Bazley against Temple for masses 3/2, 1 and 200 and charges −1, −1 and 4

In the 3D continuum (ħ = 1), three particles with masses 3/2, 1 and 200 and charges −1, −1 and 4 have
H = p₁²/3 + p₂²/2 + p₃²/400 + 1/r₁₂ − 4/r₁₃ − 4/r₂₃.
E is the bottom of the spectrum at zero total momentum.

Final and intermediate bounds are rounded outwards (lower ones down, upper ones up), with the masses around a fixed centre rounded up. Gaps come from the printed bounds.

1. Bazley's projection. Since p₃² = (p₁ + p₂)² = p₁²/2 − p₂² + 2((1/2)p₁ + p₂)², the kinetic energy is at least that of masses 1.50 and 1.01 around a fixed centre. Without 1/r₁₂ the ground state is exp(−6r₁₃ − 4.04r₂₃), at −12 − 8.08 = −20.08, and the next level is 6.06 higher. That alone gives E ≥ −20.08. The bare ground state has ⟨r₁₂⟩ = 3/12 + 3/8.08 − (3·6² + 7·6·4.04 + 3·4.04²)/(2·10.04³) ≤ 0.4600, so by Cauchy–Schwarz 1/r₁₂ is at least 1/0.4600 times its projector. That lifts this one state and leaves the next level where it is.
E ≥ −20.08 + min(1/0.4600, 6.06) = −10296/575 ≥ −17.907. It also shows that H's second level is at least −14.02.

2. Unscreened exponents. For ψ = exp(−5.96r₁₃ − 3.98r₂₃),
Hψ/ψ = −11933483/600000 + 47/(15000r₁₃) − 0.0001/r₂₃ + 1/r₁₂ − 0.118604·cos θ, with θ the angle at 3.
1/r₁₃ has mean and standard deviation 5.96, and 1/r₂₃ has 3.98; cos θ has mean 0 and variance 1/3. These are independent. Particle 2's cloud has the potential 1/r − (3.98 + 1/r)e^(−7.96r), and ⟨1/r₁₂²⟩ = ∫k dk/((1 + k²/142.0864)(1 + k²/63.3616))².
⟨1/r₁₂⟩ = 5.96·3.98·(5.96² + 3·5.96·3.98 + 3.98²)/9.94³ ≈ 2.9593257
⟨1/r₁₂²⟩ = 2·23.7208²·51.362/19.6812² − 8·23.7208⁴·ln(5.96/3.98)/19.6812³ ≈ 15.065185, so Var(1/r₁₂) ≈ 6.3076
⟨1/(r₁₂r₁₃)⟩ = 5.96²·3.98·13.92/9.94² ≈ 19.917832, so their covariance is about 2.2803
⟨1/(r₁₂r₂₃)⟩ = 3.98²·5.96·15.9/9.94² ≈ 15.192763, so their covariance is about 3.4146
⟨cos θ/r₁₂⟩ = 23.7208²/9.94³ ≈ 0.57293
H's mean is −11933483/600000 + (47/15000)·5.96 − 0.0001·3.98 + 2.9593257, between −16.912 and −16.911, so E ≤ −16.911. Its variance, about ((47/15000)·5.96)² + (0.0001·3.98)² + 0.118604²/3 + 6.3076 + (47/7500)·2.2803 − 0.0002·3.4146 − 0.237208·0.57293, is at most 6.191.
Temple's inequality, mean − variance/(second level − mean), gives E ≥ −16.912 − 6.191/(16.911 − 14.02) ≥ −19.054.

3. Screened exponents. For ψ = exp(−5.7r₁₃ − 3.5r₂₃),
Hψ/ψ = −17.06685 − 0.1715/r₁₃ − 0.4825/r₂₃ + 1/r₁₂ − 0.09975·cos θ.
1/r₁₃ has mean and standard deviation 5.7, and 1/r₂₃ has 3.5.
⟨1/r₁₂⟩ = 5.7·3.5·(5.7² + 3·5.7·3.5 + 3.5²)/9.2³ ≈ 2.67960
⟨1/r₁₂²⟩ = 2·19.95²·44.74/20.24² − 8·19.95⁴·ln(5.7/3.5)/20.24³ ≈ 12.3949, so Var(1/r₁₂) ≈ 5.2146
⟨1/(r₁₂r₁₃)⟩ = 5.7²·3.5·12.7/9.2² ≈ 17.0626, so their covariance is about 1.7889
⟨1/(r₁₂r₂₃)⟩ = 3.5²·5.7·14.9/9.2² ≈ 12.2920, so their covariance is about 2.9134
⟨cos θ/r₁₂⟩ = 19.95²/9.2³ ≈ 0.51112
H's mean is −17.06685 − 0.1715·5.7 − 0.4825·3.5 + 2.67960, between −17.054 and −17.053, so E ≤ −17.053. Its variance, about (0.1715·5.7)² + (0.4825·3.5)² + 0.09975²/3 + 5.2146 − 0.343·1.7889 − 0.965·2.9134 − 0.1995·0.51112, is at most 5.499.
Temple's inequality gives E ≥ −17.054 − 5.499/(17.053 − 14.02) ≥ −18.868.

4. Retuned exponents, aimed at Temple's bound. For ψ = exp(−5.86r₁₃ − 3.7r₂₃),
Hψ/ψ = −27617411/1500000 − 1921/(30000r₁₃) − 0.2815/r₂₃ + 1/r₁₂ − 0.10841·cos θ.
1/r₁₃ has mean and standard deviation 5.86, and 1/r₂₃ has 3.7.
⟨1/r₁₂⟩ = 5.86·3.7·(5.86² + 3·5.86·3.7 + 3.7²)/9.56³ ≈ 2.806045
⟨1/r₁₂²⟩ = 2·21.682²·48.0296/20.6496² − 8·21.682⁴·ln(5.86/3.7)/20.6496³ ≈ 13.57568, so Var(1/r₁₂) ≈ 5.7018
⟨1/(r₁₂r₁₃)⟩ = 5.86²·3.7·13.26/9.56² ≈ 18.43422, so their covariance is about 1.9908
⟨1/(r₁₂r₂₃)⟩ = 3.7²·5.86·15.42/9.56² ≈ 13.53536, so their covariance is about 3.1530
⟨cos θ/r₁₂⟩ = 21.682²/9.56³ ≈ 0.53805
H's mean is −27617411/1500000 − (1921/30000)·5.86 − 0.2815·3.7 + 2.806045, between −17.023 and −17.022, so E ≤ −17.022. Its variance, about ((1921/30000)·5.86)² + (0.2815·3.7)² + 0.10841²/3 + 5.7018 − (1921/15000)·1.9908 − 0.563·3.1530 − 0.21682·0.53805, is at most 4.785.
Temple's inequality gives E ≥ −17.023 − 4.785/(17.022 − 14.02) ≥ −18.617.

Result: −17.907 ≤ E ≤ −17.053. Relative to the trial state's total binding, 17.053, the gaps are 17.8% (no repulsion), 5.0% (Bazley), 11.7% (Temple, unscreened exponents), 10.6% (Temple, screened exponents) and 9.2% (Temple, retuned exponents). A large basis gives −17.110 (uncertified), 0.797 above the lower bound and 0.057 below the upper. By Eckart's inequality, the ground state's weight in exp(−5.7r₁₃ − 3.5r₂₃) is at least (17.053 − 14.02)/(17.907 − 14.02) ≥ 0.78.

Second case. Three particles with masses 3/2, 1 and 200 and charges −1/2, −1 and 4 have
H = p₁²/3 + p₂²/2 + p₃²/400 + 1/(2r₁₂) − 2/r₁₃ − 4/r₂₃.

1. Bazley's projection. Dropping p₃²/400 leaves the masses 3/2 and 1 around a fixed centre. Without 1/(2r₁₂) the ground state is exp(−3r₁₃ − 4r₂₃), at −3 − 8 = −11, and the next level is 9/4 higher. That alone gives E ≥ −11. The bare ground state has ⟨r₁₂⟩ = 3/6 + 3/8 − (3·3² + 7·3·4 + 3·4²)/(2·7³) ≤ 0.6433, so by Cauchy–Schwarz 1/(2r₁₂) is at least (1/2)/0.6433 times its projector.
E ≥ −11 + min((1/2)/0.6433, 9/4) ≥ −10.223. It also shows that H's second level is at least −8.75.

2. Unscreened exponents. For ψ = exp(−2.98r₁₃ − 3.98r₂₃),
Hψ/ψ = −16413203/1500000 + 47/(30000r₁₃) − 0.0001/r₂₃ + 1/(2r₁₂) − 0.059302·cos θ, with θ the angle at 3.
1/r₁₃ has mean and standard deviation 2.98, and 1/r₂₃ has 3.98; cos θ has mean 0 and variance 1/3. These are independent. Particle 2's cloud has the potential 1/r − (3.98 + 1/r)e^(−7.96r), and ⟨1/r₁₂²⟩ = ∫k dk/((1 + k²/35.5216)(1 + k²/63.3616))².
⟨1/r₁₂⟩ = 2.98·3.98·(2.98² + 3·2.98·3.98 + 3.98²)/6.96³ ≈ 2.121306
⟨1/r₁₂²⟩ = 2·11.8604²·24.7208/6.96² − 8·11.8604⁴·ln(3.98/2.98)/6.96³ ≈ 7.711641, so Var(1/r₁₂) ≈ 3.2117
⟨1/(r₁₂r₁₃)⟩ = 2.98²·3.98·10.94/6.96² ≈ 7.982050, so their covariance is about 1.6606
⟨1/(r₁₂r₂₃)⟩ = 3.98²·2.98·9.94/6.96² ≈ 9.686130, so their covariance is about 1.2433
⟨cos θ/r₁₂⟩ = 11.8604²/6.96³ ≈ 0.41723
H's mean is −16413203/1500000 + (47/30000)·2.98 − 0.0001·3.98 + (1/2)·2.121306, between −9.878 and −9.877, so E ≤ −9.877. Its variance, about ((47/30000)·2.98)² + (0.0001·3.98)² + 0.059302²/3 + (1/4)·3.2117 + (47/30000)·1.6606 − 0.0001·1.2433 − 0.059302·0.41723, is at most 0.7819.
Temple's inequality, mean − variance/(second level − mean), gives E ≥ −9.878 − 0.7819/(9.877 − 8.75) ≥ −10.572.

3. Screened exponents. For ψ = exp(−2.6r₁₃ − 3.9r₂₃),
Hψ/ψ = −1189591/120000 − 761/(3000r₁₃) − 0.0805/r₂₃ + 1/(2r₁₂) − 0.0507·cos θ.
1/r₁₃ has mean and standard deviation 2.6, and 1/r₂₃ has 3.9.
⟨1/r₁₂⟩ = 2.6·3.9·(2.6² + 3·2.6·3.9 + 3.9²)/6.5³ = 1.9344
⟨1/r₁₂²⟩ = 2·10.14²·21.97/8.45² − 8·10.14⁴·ln(3.9/2.6)/8.45³ ≈ 6.43738, so Var(1/r₁₂) ≈ 2.6955
⟨1/(r₁₂r₁₃)⟩ = 2.6²·3.9·10.4/6.5² = 6.4896, so their covariance is about 1.4602
⟨1/(r₁₂r₂₃)⟩ = 3.9²·2.6·9.1/6.5² = 8.5176, so their covariance is about 0.97344
⟨cos θ/r₁₂⟩ = 10.14²/6.5³ = 0.3744
H's mean is −1189591/120000 − (761/3000)·2.6 − 0.0805·3.9 + (1/2)·1.9344, between −9.920 and −9.919, so E ≤ −9.919. Its variance, about ((761/3000)·2.6)² + (0.0805·3.9)² + 0.0507²/3 + (1/4)·2.6955 − (761/3000)·1.4602 − 0.0805·0.97344 − 0.0507·0.3744, is at most 0.7406.
Temple's inequality gives E ≥ −9.920 − 0.7406/(9.919 − 8.75) ≥ −10.554.

4. Retuned exponents, aimed at Temple's bound. For ψ = exp(−2.8r₁₃ − 3.94r₂₃),
Hψ/ψ = −31300627/3000000 − 179/(1500r₁₃) − 0.0403/r₂₃ + 1/(2r₁₂) − 0.05516·cos θ.
1/r₁₃ has mean and standard deviation 2.8, and 1/r₂₃ has 3.94.
⟨1/r₁₂⟩ = 2.8·3.94·(2.8² + 3·2.8·3.94 + 3.94²)/6.74³ ≈ 2.03429
⟨1/r₁₂²⟩ = 2·11.032²·23.3636/7.6836² − 8·11.032⁴·ln(3.94/2.8)/7.6836³ ≈ 7.10322, so Var(1/r₁₂) ≈ 2.9649
⟨1/(r₁₂r₁₃)⟩ = 2.8²·3.94·10.68/6.74² ≈ 7.26213, so their covariance is about 1.5661
⟨1/(r₁₂r₂₃)⟩ = 3.94²·2.8·9.54/6.74² ≈ 9.12807, so their covariance is about 1.1130
⟨cos θ/r₁₂⟩ = 11.032²/6.74³ ≈ 0.39749
H's mean is −31300627/3000000 − (179/1500)·2.8 − 0.0403·3.94 + (1/2)·2.03429, between −9.910 and −9.909, so E ≤ −9.909. Its variance, about ((179/1500)·2.8)² + (0.0403·3.94)² + 0.05516²/3 + (1/4)·2.9649 − (179/1500)·1.5661 − 0.0403·1.1130 − 0.05516·0.39749, is at most 0.6255.
Temple's inequality gives E ≥ −9.910 − 0.6255/(9.909 − 8.75) ≥ −10.450.

Result: −10.223 ≤ E ≤ −9.919. Relative to the trial state's total binding, 9.919, the gaps are 10.9% (no repulsion), 3.1% (Bazley), 6.6% (Temple, unscreened exponents), 6.4% (Temple, screened exponents) and 5.4% (Temple, retuned exponents). A large basis gives −9.935 (uncertified). By Eckart's inequality, the ground state's weight in exp(−2.6r₁₃ − 3.9r₂₃) is at least (9.919 − 8.75)/(10.223 − 8.75) ≥ 0.79.